Is there a gap in a qubit chain with the move 0101 ↔ 1100?

Each site of an infinite chain has the states |0⟩, |1⟩, and H = Σhᵢ, where hᵢ acts on 4 consecutive sites as P₁ + 2P₂, with orthogonal projectors on
P₁: 2|0101⟩ − 3|1100⟩
P₂: the span of |1010⟩, |1111⟩
Bound Δ, the infimum of the positive spectrum over all finite defects and domain walls between zero-energy states.

All bounds are rounded outwards (lower ones down, upper ones up). The percentage width comes from the printed bounds, as does the factor after “at least”, which is rounded down.

The moves conserve the count N(1). Up to period 3, the repeating patterns on which no term acts are 0, 001 and 011.

Upper bounds. H maps a finite defect in such patterns only to other shapes and positions of it, and any positive level among these is at least Δ (z is the Bloch phase per step, tried at ±1). A search of hundreds of defects for low levels gave these examples:
- …000 1101 000… cannot move. On it H = 2.
- …000 11 000… and …000 101 000… form a closed class, which stays in place. On it 13H = [[9,−6], [−6,30]]. Here the lowest level is (39 − 3√65)/26 ≤ 0.5698.
- …010010 1 100100… only hops, in steps of 3. On it 13H = 13 − 6z − 6z⁻¹. At z = 1 this is 1/13.

On 5 sites, h₁+h₂ splits the strings on which it acts into connected classes:
00101 01100 (and 1 more with this spectrum): [[4,−6], [−6,9]]/13, eigenvalues 0, 1
01010 11000 (and 1 more with this spectrum): [[30,−6], [−6,9]]/13, characteristic polynomial 13x² − 39x + 18, eigenvalues (39 − 3√65)/26, (39 + 3√65)/26
01111 (and 3 more with this spectrum): 2
11111: 4

On 7 sites, h₁+h₂+h₃+h₄ has these lowest classes:
0000101 0001100 (and 6 more with this spectrum): [[4,−6], [−6,9]]/13, eigenvalues 0, 1
0001010 0011000 (and 7 more with this spectrum): [[30,−6], [−6,9]]/13, characteristic polynomial 13x² − 39x + 18, eigenvalues (39 − 3√65)/26, (39 + 3√65)/26
0001111 (and 17 more with this spectrum): 2
0010101 0011100 0110001 (and 1 more with this spectrum): [[34,−6,−6], [−6,9,0], [−6,0,9]]/13, characteristic polynomial (13x − 9)(13x² − 43x + 18), eigenvalues (43 − √913)/26, 9/13, (43 + √913)/26
0100101 0101100 1100100 (and 1 more with this spectrum): [[4,−6,0], [−6,13,−6], [0,−6,9]]/13, eigenvalues 0, 7/13, 19/13
0101010 0111000 1100010 (and 1 more with this spectrum): [[60,−6,−6], [−6,9,0], [−6,0,9]]/13, characteristic polynomial (13x − 9)(13x² − 69x + 36), eigenvalues (69 − 3√321)/26, 9/13, (69 + 3√321)/26
0110101 0111100 (and 1 more with this spectrum): [[30,−6], [−6,35]]/13, eigenvalues 2, 3
1010100 1110000: [[56,−6], [−6,9]]/13, characteristic polynomial 13x² − 65x + 36, eigenvalues (65 − √2353)/26, (65 + √2353)/26

Lower bounds. Let εₘ be the least nonzero level of m consecutive terms with open ends. Terms more than 3 apart commute, so their products are ≥ 0, and ‖h‖ ≤ 2. Squaring the block and adding its translates, as Knabe did, then gives Δ ≥ (mεₘ − 3² × 2)/(m − 3), which no length below makes positive. More flexibly, a semidefinite program makes Σᵢⱼhᵢhⱼ/(m − |i − j|) − γΣhᵢ/m + Y⊗1 − 1⊗Y ≥ 0 on the block, where Y acts on the excited states of m − 1 terms, within each class of strings that they connect. Over all translates Y cancels and only distant products are missing, so H² ≥ γH and Δ ≥ γ.
m | largest matrix | εₘ ≥ | in the class of | unknowns in Y | γ | seconds
4 | 3 | 0.4916 | 0010101 | 38 | fails (≈ −0.067) | 0.06
5 | 5 | 0.3202 | 01001010 | 102 | 0.0495 | 0.6
6 | 5 | 0.3141 | 010010101 | 259 | 0.0520 | 2
7 | 8 | 0.3141 | 0010010101 | 621 | 0.0721 | 4
8 | 8 | 0.2260 | 01001001010 | 1452 | 0.07678 | 10
9 | 13 | 0.2245 | 010010010101 | 3344 | 0.076823 | 29

What mattered at m = 8. Each version of that inequality is limited by a worst block state (uncertified), whose products at distance 0, 1, … add up to about the best γ, in units of its energy. With Y = 0 it has 11, 11, ≈0, 29, 29, ≈0, 10, 10% of its energy on successive terms (averaged over degenerate states), whereas Y forces equal shares.
version | % of its energy in the leading parts of h | products by distance | γ
Y = 0 | P₁: 81, P₂: 19 | 1.192, ≈0, ≈0, −1.375, ≈0, ≈0, ≈0, ≈0 | none
no products beyond distance 3 | P₁: 90, P₂: 10 | 1.0955, −0.3839, 0.1854, −0.8911 | 0.00591
full | P₁: 99, P₂: 1 | 1.0052, −0.0207, 0.0108, −0.9205, 0.0016, ≈0, ≈0, 0.0004 | 0.07678

So 0.076823 ≤ Δ ≤ 1/13, a width of 0.13% of the upper bound. The level ε₉ exceeds Δ by a factor of at least 2.9.